Slowest relaxation of a stirred mixture of 3 species

N particles react by
2A ⇌ A + B, k = 6 forward, 2 back
2A ⇌ 2B, k = 27 forward, 3 back
A + B ⇌ A + C, k = 3 forward, 9 back
A + B ⇌ 2B, k = 6 forward, 2 back
A + B ⇌ 2C, k = 3 forward, 9 back
B + C ⇌ 2C, k = 2 forward, 6 back
at rates k·nn′/N, or k·n(n − 1)/N for like reactants. Bound the master equation's least nonzero decay rate Δ, over all compositions, as N → ∞.

All bounds are rounded outwards (lower ones down, upper ones up). The percentage width comes from the printed bounds.

Write dp/dt = −Hp/N. Detailed balance holds at A:B:C = 1:3:1, so H is similar to a sum of positive terms hᵢⱼ, one for each pair of particles. Two particles: H = [[66,−2,0,−6,0,0], [−12,14,−9,−4,0,−18], [0,−3,9,0,0,0], [−54,−6,0,10,0,0], [0,0,0,0,2,−12], [0,−3,0,0,−2,30]] on AA,AB,AC,BB,BC,CC. So a pair term has norm at most 71.487.

Upper bounds. The fractions obey a′ = −60a² − 7ab + 8b² + 9c², b′ = 60a² − 2ab + 9ac − 8b² − 2bc + 15c², c′ = 9ab − 9ac + 2bc − 24c². Near an equilibrium, linear observables are eigenfunctions up to an error of order 1/√N, so each nonzero eigenvalue x of the linearized dynamics is at least Δ. Its matrix is minus the Jacobian. For example, by composition A:B:C,
1:3:1 has [[141,−41,−18], [−123,52,−33], [−18,−11,51]]/5, x(5x² − 244x + 2289) = 0, so Δ ≤ (122 − √3439)/5 ≤ 12.672.

Lower bounds. H² sums products of pair terms that coincide (≥ 0), share one particle (T) or are disjoint (R ≥ 0). If T + tR ≥ κH for n particles and some fixed t, averaging over the n-subsets of N particles gives T + tR(n − 3)/(N − 3) ≥ κH(N − 2)/(n − 2). For large N the left side is at most H², so Δ ≥ κ/(n − 2). For n = 3, κ is the least generalized eigenvalue away from the zero mode. On the class of connected states on which H acts:
AAA,AAB,AAC,ABB,ABC,ACC,BBB,BBC,BCC,CCC: H = [[198,−4,0,−6,0,0,0,0,0,0], [−36,94,−18,−8,0,−18,−18,0,0,0], [0,−6,84,0,−2,0,0,−6,0,0], [−162,−24,0,38,−9,0,−12,0,−18,0], [0,0,−12,−6,25,−30,0,−4,0,−54], [0,−6,0,0,−5,48,0,0,0,0], [0,−54,0,−12,0,0,30,0,0,0], [0,0,−54,0,−6,0,0,14,−12,0], [0,0,0,−6,0,0,0,−4,34,−36], [0,0,0,0,−3,0,0,0,−4,90]], T = [[26208,−776,36,−936,54,36,144,0,108,0], [−6984,5006,−2790,−352,144,−1764,−792,108,108,0], [108,−930,2592,48,−58,78,108,−132,72,0], [−25272,−1056,432,1816,−360,594,−312,36,−504,1134], [972,288,−348,−240,578,−1392,36,−60,246,−3834], [108,−588,78,66,−232,1368,108,8,0,108], [3888,−2376,972,−312,54,972,672,0,108,0], [0,324,−1188,36,−90,72,0,88,−192,432], [972,108,216,−168,123,0,36,−64,422,−3312], [0,0,0,42,−213,36,0,16,−368,5472]], κ = −6.942
That proves nothing.

Lower bounds on Δ as n grows. Knabe's version uses only the n-particle gap ε and the pair term's norm, and the other columns are κ/(n − 2):
n | largest matrix | gap ε of H ≥ | Knabe (ε − 71.487)/(n − 2) | t = 0 | t = 1 | t = 100 | seconds
3 | 10 | 8.471 | none | fails (≈ −6.9) | fails (≈ −6.9) | fails (≈ −6.9) | 0.01
4 | 15 | 17.71 | none | fails (≈ −2.1) | fails (≈ −0.31) | 11.92 | 0.02
5 | 21 | 28.48 | none | fails (≈ −0.049) | 2.97 | 12.43 | 0.03
7 | 36 | 53.92 | none | 1.88 | 6.33 | 12.573 | 0.03
10 | 66 | 95.4 | 2.98 | 3.10 | 8.68 | 12.618 | 0.04
15 | 136 | 161.4 | 6.91 | 3.93 | 10.2 | 12.641 | 0.09
25 | 351 | 289.4 | 9.47 | 4.52 | 11.3 | 12.655 | 0.7

So 12.655 ≤ Δ ≤ 12.672, a width of 0.13% of the upper bound. A worst state (uncertified) at n = 25, t = 100 has mean composition 19:59:22%, against 20:60:20% for the best equilibrium above.